Blume–Emery–Griffiths model on the square lattice, with J₁, J₂, K₁, h and D

The infinite square lattice consists of the integer points (x, y), with metric R² = x² + y². Each site has a spin S = 0 or ±1, and H = Σ J SᵢSⱼ + Σ K Sᵢ²Sⱼ² + Σ D Sᵢ² − Σ h Sᵢ, counting each pair once, with couplings labelled by symmetry class.

class | R² | example | pairs per site
1 | 1 | (0,0) to (1,0) | 2
2 | 2 | (0,0) to (1,1) | 2

Bound the ground-state energy per site, E₀, for (J₁, J₂, K₁, h, D) = (−20, 9, 13, 39, 29), (5, 1, 1, 27, 2), (3, 1, −1, 11, 1), (4, 1, 1, 7, 1), (4, 4, 2, 13, −1), (4, 1, 4, 8, 6) and (3, 2, 2, 4, 1).

With spatial averages M = ⟨S⟩, Q = ⟨S²⟩, C = ⟨SᵢSⱼ⟩ and X = ⟨Sᵢ²Sⱼ²⟩, the energy per site is E = 2J₁C₁ + 2J₂C₂ + 2K₁X₁ − hM + DQ. An inequality that holds in every state of a small cluster can be averaged over all the cluster's symmetry images. That makes it a linear constraint on these moments in any configuration, periodic or not. Below, a, b, c, … are the values on a cluster's sites, in order, and brackets give the classes of their pairs. Each step adds a constraint that the last optimum violates, and minimizes E again. The steps were picked from a wider search, with the final certificate known.

For (−20, 9, 13, 39, 29), E = −39M + 29Q − 40C₁ + 18C₂ + 26X₁. Term by term, E ≥ −97 at the moments (M, Q, C₁, C₂, X₁) = (1, 0, 1, −1, 0).
On the site a (0,0), the integer N = a has ⟨N⟩ = M and ⟨N²⟩ = Q, so N(N−1) ≥ 0 gives L₁ = −M + Q ≥ 0. It was −1 at the last optimum; now linear programming gives E ≥ −68 at (1, 1, 1, −1, 0).
On (0,0), (1,1) [in class 2], (a+b)(a+b−1) ≥ 0 gives L₂ = −M + Q + C₂ ≥ 0. It was −1; now E ≥ −50 at (1, 1, 1, 0, 0).
On the sites of L₂, (a+b−1)(a+b−2) ≥ 0 gives L₃ = 1 − 3M + Q + C₂ ≥ 0. It was −1; now E ≥ −45 at (1/2, 1/2, 1, 0, 0).
On (0,0), (1,0) [in class 1], (a−b)(a−b−1) ≥ 0 gives L₄ = Q − C₁ ≥ 0. It was −1/2; now E ≥ −79/2 at (1/2, 1, 1, −1/2, 0).
On the sites of L₄, −ab + a²b² ≥ 0 in all 3² states, so L₅ = −C₁ + X₁ ≥ 0. It was −1; now E ≥ −27/2 at (1/2, 1, 1, −1/2, 1).
On the sites of L₂, −a − b + ab ≥ −1 in all 3² states, so L₆ = 1 − 2M + C₂ ≥ 0. It was −1/2; now E ≥ −12 at (1/2, 1/2, 1/2, 0, 1/2).
On the right triangle a (0,0), b (1,0), c (0,1) [ab, ac in class 1; bc in 2], (b+c−a)(b+c−a−1) ≥ 0 gives L₇ = −M + 3Q − 4C₁ + 2C₂ ≥ 0. It was −1; now E ≥ −17/2 at (1/2, 1/2, 1/4, 0, 1/4).
The certificate is E + 17/2 = 16L₁ + (5/2)L₂ + 26L₅ + (17/2)L₆ + (7/2)L₇, in which no term is negative. From above, a search of periodic cells suggests S = +1 where y ≡ 0 mod 2; otherwise S = 0 (2-site cell). Per cell SᵢSⱼ sums to 1 over 4 and 0 over 4 pairs, which matches the optimum, so E₀ = −17/2.
Relative to the ordering energy (a uniformly random configuration’s energy minus this one’s), 278/9 + 17/2 = 709/18, the gap went 225%, 151%, 105%, 93%, 79%, 13%, 8.9%, 0, and dropping one constraint reopens it to 6.3% (L₁), 2.1% (L₂), 60% (L₅) or 8.9% (L₇). Dropping just L₆ costs nothing. For general couplings the multipliers are (h + D − 4J₂)/2 on L₁, (3J₁ + 4J₂ + 3K₁ − h + D)/2 on L₂, 2K₁ on L₅, (h − J₁ − K₁ − D)/2 on L₆ and (−J₁ − K₁)/2 on L₇. Varying h alone, the proof holds for 22 ≤ h ≤ 44. Below 22 the structure is beaten by S = 0 everywhere, with moments (0, 0, 0, 0, 0). Above 44 it is beaten by S = +1 everywhere, with moments (1, 1, 1, 1, 1).

For (5, 1, 1, 27, 2), E = −27M + 2Q + 10C₁ + 2C₂ + 2X₁. With L₁ to L₇, E ≥ −33 at (1, 1, −1, 1, 0).
On the sites of L₄, (a+b−1)(a+b−2) ≥ 0 gives L₈ = 1 − 3M + Q + C₁ ≥ 0. It was −2; now E ≥ −53/3 at (1/3, 1, −1, −1/3, 0).
On the sites of L₄, (a+b)(a+b−1) ≥ 0 gives L₉ = −M + Q + C₁ ≥ 0. It was −1/3; now E ≥ −33/2 at (1/2, 1, −1/2, 0, 0).
On the sites of L₄, −a² − b² + a²b² ≥ −1 in all 3² states, so L₁₀ = 1 − 2Q + X₁ ≥ 0. It was −1; now E ≥ −29/2 at (1/2, 1, −1/2, 0, 1).
On the sites of L₄, −a − b + a² + b² + ab − a²b² ≥ 0 in all 3² states, so L₁₁ = −2M + 2Q + C₁ − X₁ ≥ 0. It was −1/2; now E ≥ −25/2 at (1/2, 1/2, 0, 0, 0).
On the sites of L₇, (a+b+c−1)(a+b+c−2) ≥ 0 gives L₁₂ = 2 − 9M + 3Q + 4C₁ + 2C₂ ≥ 0. It was −1; now E ≥ −12 at (2/3, 2/3, 1/3, 1/3, 1/3).
On the square a (0,0), b (1,0), c (0,1), d (1,1) [ab, ac, bd, cd in 1; ad, bc in 2], N = a+b+c+d has ⟨N⟩ = 4M and ⟨N²⟩ = 4Q + 8C₁ + 4C₂, so (N−2)(N−3) ≥ 0 gives L₁₃ = 3 − 10M + 2Q + 4C₁ + 2C₂ ≥ 0. It was −1/3; now E ≥ −47/4 at (3/4, 3/4, 1/2, 1/2, 1/2).
The certificate is E + 47/4 = (1/2)L₆ + (9/2)L₈ + (9/2)L₁₀ + (5/2)L₁₁ + (3/4)L₁₃. Take S = 0 at (0,0); otherwise S = +1, with periods (2,0), (0,2) (4-site 2×2 cell). Per cell SᵢSⱼ sums to 4 over 8 and 4 over 8 pairs, which matches the optimum, so E₀ = −47/4.
Relative to the ordering energy, 20/9 + 47/4 = 503/36, the gap went 152%, 42%, 34%, 20%, 5.4%, 1.8%, 0, and dropping one constraint reopens it to 20% (L₁₀), 5.4% (L₁₁) or 1.8% (L₁₃). Dropping just L₆ or L₈ costs nothing. The simpler choice of S = +1 where x + y ≡ 0 mod 2; otherwise S = 0 (2-site √2×√2 cell) has moments (1/2, 1/2, 0, 1/2, 0), so the certificate's nonzero term is L₆ = 1/2, and it lies (1/2)·(1/2) = 1/4 above the lower bound.

For (3, 1, −1, 11, 1), E = −11M + Q + 6C₁ + 2C₂ − 2X₁. With L₁ to L₁₃, E ≥ −8 at (0, 1, −1, −1/2, 1).
On the sites of L₁₃, N = a+b+c+d has ⟨N⟩ = 4M and ⟨N²⟩ = 4Q + 8C₁ + 4C₂, so (N−1)(N−2) ≥ 0 gives L₁₄ = 1 − 6M + 2Q + 4C₁ + 2C₂ ≥ 0. It was −2; now E ≥ −13/2 at (1/2, 1, 0, 0, 1).
The certificate is E + 13/2 = (1/3)L₆ + (2/3)L₁₀ + (8/3)L₁₁ + (5/6)L₁₄ + (14/3)(1 − Q). Take S = −1 at (0,0); otherwise S = +1, with periods (2,0), (0,2) (4-site 2×2 cell). Per cell SᵢSⱼ sums to 0 over 8 and 0 over 8 pairs, which matches the optimum, so E₀ = −13/2.
Relative to the ordering energy, −2/9 + 13/2 = 113/18, the gap went 24%, 0, and dropping one constraint reopens it to 16% (L₁₁) or 24% (L₁₄). Dropping just L₆ or L₁₀ costs nothing. As X₁ = 1 + L₁₀ − 2(1 − Q), and X₁ ≤ 1 always, any configuration within ε of E₀ has 1 − (3/7)ε ≤ X₁ ≤ 1.

For (4, 1, 1, 7, 1), E = −7M + Q + 8C₁ + 2C₂ + 2X₁. With L₁ to L₁₄, E ≥ −5 at (−1/2, 1/2, −1, −1/2, 0).
On the sites of L₇, (3a+2b+2c−1)(3a+2b+2c−2) ≥ 0 gives L₁₅ = 2 − 21M + 17Q + 24C₁ + 8C₂ ≥ 0. It was −7; now E ≥ −15/4 at (0, 1, −1, 5/8, 1).
On the sites of L₇, (2a+b+c)(2a+b+c−1) ≥ 0 gives L₁₆ = −2M + 3Q + 4C₁ + C₂ ≥ 0. It was −3/8; now E ≥ −10/3 at (1/6, 5/6, −2/3, 1/2, 2/3).
On the sites of L₁₃, N = a+b+c+d has ⟨N⟩ = 4M and ⟨N²⟩ = 4Q + 8C₁ + 4C₂, so N(N−1) ≥ 0 gives L₁₇ = −M + Q + 2C₁ + C₂ ≥ 0. It was −1/6; now E ≥ −3 at (1/4, 3/4, −1/2, 1/2, 1/2).
The certificate is E + 3 = 3L₉ + 3L₁₀ + L₁₁ + 2L₁₇. Take S = −1 where x + y ≡ 0 mod 2; otherwise S = +1 (2-site √2×√2 cell). Per cell SᵢSⱼ sums to −4 over 4 and 4 over 4 pairs, and the moments are (0, 1, −1, 1, 1), so E₀ = −3.
Relative to the ordering energy, 14/9 + 3 = 41/9, the gap went 44%, 16%, 7.3%, 0, and dropping one constraint reopens it to 8.8% (L₉), 49% (L₁₀), 5.5% (L₁₁) or 7.3% (L₁₇). The simpler choice of S = 0 everywhere has moments (0, 0, 0, 0, 0), so the certificate's nonzero term is L₁₀ = 1, and it lies 3·1 = 3 above the lower bound.

For (4, 4, 2, 13, −1), E = −13M − Q + 8C₁ + 8C₂ + 4X₁. With L₁ to L₁₇, E ≥ −6 at (1/4, 3/4, 0, −1/2, 1/2).
The certificate is E + 6 = 3L₂ + L₆ + 4L₁₀ + L₁₄ + 2L₁₇. Take S = −1 at (0,0); S = 0 at (0,1); otherwise S = +1, with periods (2,0), (0,2) (4-site 2×2 cell). Per cell SᵢSⱼ sums to 0 over 8 and −4 over 8 pairs, which matches the optimum, so E₀ = −6.
Relative to the ordering energy, 10/9 + 6 = 64/9, dropping one constraint reopens the gap to 8.4% (L₂), 3.5% (L₆), 46% (L₁₀), 7.0% (L₁₄) or 20% (L₁₇). For general couplings the multipliers are 4K₁ + D − J₁ on L₂, 2J₂ − 4K₁ − D on L₆, 2K₁ on L₁₀, (4K₁ + h + D − 4J₂)/4 on L₁₄ and (2J₁ + 4J₂ − 4K₁ − h − D)/2 on L₁₇. Varying h alone, the proof holds for 9 ≤ h ≤ 17. Below 9 the structure is beaten by S = −1 where y ≡ 0 mod 2; otherwise S = +1 (2-site cell), with moments (0, 1, 0, −1, 1).

For (4, 1, 4, 8, 6), E = −8M + 6Q + 8C₁ + 2C₂ + 8X₁. With L₁ to L₁₇, E ≥ −1/2 at (1/4, 1/4, 0, 0, 0).
The certificate is E + 1/2 = 4L₉ + (1/2)L₁₄ + L₁₇ + 8X₁. Take S = +1 at (0,0); otherwise S = 0, with periods (2,0), (0,2) (4-site 2×2 cell). Per cell SᵢSⱼ sums to 0 over 8 and 0 over 8 pairs, which matches the optimum, so E₀ = −1/2.
Relative to the ordering energy, 68/9 + 1/2 = 145/18, dropping one constraint reopens the gap to 8.7% (L₉), 2.7% (L₁₄) or 2.1% (L₁₇). For general couplings the multipliers are 2J₂ + D − 2J₁ on L₁, 2J₁ − 4J₂ on L₉, (h − D)/4 on L₁₄, (4J₂ − h + D)/2 on L₁₇ and 2K₁ on X₁. Varying K₁ alone, the proof holds for K₁ ≥ 0.

For (3, 2, 2, 4, 1), E = −4M + Q + 6C₁ + 4C₂ + 4X₁. With L₁ to L₁₇, E ≥ −3/2 at (1/4, 1/2, 0, −1/4, 0).
The certificate is E + 3/2 = L₂ + (3/2)L₁₀ + 3L₁₇ + (5/2)X₁. Take S = −1 at (0,0); S = +1 at (1,1); otherwise S = 0, with periods (2,0), (0,2) (4-site 2×2 cell). Per cell SᵢSⱼ sums to 0 over 8 and −4 over 8 pairs, and the moments are (0, 1/2, 0, −1/2, 0), so E₀ = −3/2.
Relative to the ordering energy, 22/9 + 3/2 = 71/18, dropping one constraint reopens the gap to 38% (L₁₀) or 57% (L₁₇). Dropping just L₂ costs nothing. The simpler choice of S = 0 everywhere has moments (0, 0, 0, 0, 0), so the certificate's nonzero term is L₁₀ = 1, and it lies (3/2)·1 = 3/2 above the lower bound.

The searches whose results were kept took 0.3 s.